Weighted Anderson clusters for the spin-(1, 1, ½) Heisenberg chain of edge-sharing pentagons

Each cell n ∈ ℤ has spins aₙ, bₙ and cₙ of lengths 1, 1 and ½ (ħ = 1), and

H = Σₙ [aₙ·bₙ₊₁ + bₙ·cₙ + cₙ·aₙ₊₁ + 2 aₙ·bₙ].

Bound the ground-state energy per cell, e, by sharing each coupling among its copies in a finite cluster, equally and then optimally.

Gaps come from the printed, rounded bounds.

If the translates of K add up to H, then e is at least K's lowest level. All bounds are verified and rounded outwards. On the consecutive sites a₁, b₁, c₁, a₂, b₂ (written a₁…b₂), equal shares give

K = a₁·b₂ + b₁·c₁ + c₁·a₂ + a₁·b₁ + a₂·b₂.

The sectors of K begin at −(13 + √65)/4 ≈ −5.266 for total spin ½ (9 multiplets), −4.118 for 3/2 (12), −2.062 for 5/2 (9), 0.5 for 7/2 (4) and 4 for 9/2 (1). So e ≥ −5.266.

On a₁…c₂, equal shares give

K = a₁·b₂ + (1/2) (b₁·c₁ + b₂·c₂) + c₁·a₂ + a₁·b₁ + a₂·b₂.

The lowest sectors of K begin at −5.500 for total spin 0 (9 multiplets), −5.194 for 1 (21), −4.041 for 2 (21) and −2.256 for 3 (13). So e ≥ −5.500.

The lowest multiplet has ⟨b₁·c₁⟩ = 0.19 and ⟨b₂·c₂⟩ = −0.75; ⟨a₁·b₁⟩ = −1.74 and ⟨a₂·b₂⟩ = −1.38. To first order, moving part of a positive coupling to a copy with a higher mean raises the level. Optimizing and rounding gives

K = a₁·b₂ + 0.8 b₁·c₁ + 0.2 b₂·c₂ + c₁·a₂ + 0.75 a₁·b₁ + 1.25 a₂·b₂.

The lowest sectors of K begin at −5.208 for total spin 0, −5.200 for 1, −4.207 for 2 and −2.393 for 3. So e ≥ −5.208. This cluster's −5.205 in the table below uses the shares before rounding.

Matrix-product states of bond dimension χ give e ≤ −4.298 (χ = 2), −4.629 (χ = 4), −4.730 (χ = 8), −4.763 (χ = 16), −4.778 (χ = 32) and −4.779 (χ = 48). For 8 of the 13 clusters tried, picked by their results, the table has the lower bound with equal shares, that level's total spin, and the bound with optimized shares. A gap is the distance to −4.779 as a fraction of |e| ≈ 4.779.

cluster | spins | states | equal shares | total spin | gap | optimized | gap | time
a₁…b₂ | 5 | 162 | −5.266 | ½ | 10% | −5.266 | 10% | 0.03 s
a₁…c₂ | 6 | 324 | −5.500 | 0 | 15% | −5.205 | 8.9% | 0.07 s
c₁…c₃ | 7 | 648 | −5.210 | ½ | 9.0% | −5.133 | 7.4% | 0.06 s
b₁…c₃ | 8 | 1944 | −5.383 | ½ | 13% | −5.122 | 7.2% | 0.2 s
c₁…a₄ | 8 | 1944 | −5.383 | ½ | 13% | −5.122 | 7.2% | 0.1 s
a₁…b₃ | 8 | 2916 | −5.157 | 0 | 7.9% | −5.034 | 5.3% | 0.2 s
a₁…c₃ | 9 | 5832 | −5.145 | ½ | 7.7% | −4.998 | 4.6% | 0.4 s
c₁…c₄ | 10 | 11664 | −5.098 | 0 | 6.7% | −4.957 | 3.7% | 0.8 s

So −4.957 ≤ e ≤ −4.779. The lower bound comes from the row c₁…c₄, by a separate certificate that is not printed. Optimized, a₁…b₃ already beats the −5.098 of ten spins with equal shares. The cluster b₁…c₃, which cuts a₀·b₁, a₁·b₂, a₁·b₁ on the left and a₃·b₄, c₃·a₄ on the right, leaves an optimized gap of 0.343, which is 1.3 times the 0.255 of a₁…b₃, which cuts a₀·b₁, c₀·a₁ on the left and a₃·b₄, b₃·c₃ on the right. On a₁…b₃ optimizing gains 0.123. With the rest kept equal, reweighting aₙ·bₙ₊₁, bₙ·cₙ and cₙ·aₙ₊₁ alone recovers 12% of the unrounded gain; aₙ·bₙ alone, 15% (separate gains need not add up).

On c₁…c₄, the rounded shares below, listed from left to right, prove e ≥ −4.958. This cluster's −4.957 in the table above uses the shares before rounding. At the optimum, some state of the lowest level gives all copies of a term one mean. The means are uncertified.

term | copies' means at equal shares | new shares | common mean at the optimum | trial state
aₙ·bₙ₊₁ | −1.03, −1.03 | 0.5, 0.5 | −1.043 | −0.808
bₙ·cₙ | −0.87, 0.10, −0.70 | 0.33, 0.51, 0.16 | −0.480 | −0.455
cₙ·aₙ₊₁ | −0.70, 0.10, −0.87 | 0.16, 0.51, 0.33 | −0.480 | −0.455
aₙ·bₙ | −1.49, −1.64, −1.49 | 0.44, 1.12, 0.44 | −1.477 | −1.531

With coupling J on aₙ·bₙ, the cluster a₁…c₂ has these rounded best shares. The upper bounds use χ ≤ 16.

J | equal-share bound | shares of bₙ·cₙ | aₙ·bₙ | e ≥ | e ≤
0.5 | −3.506 | 0.7, 0.3 | 0.2, 0.3 | −3.435 | −3.049
1 | −4.031 | 0.75, 0.25 | 0.5, 0.5 | −3.888 | −3.394
3 | −7.137 | 1, 0 | 1.5, 1.5 | −6.729 | −6.554
4 | −8.894 | 1, 0 | 2, 2 | −8.608 | −8.447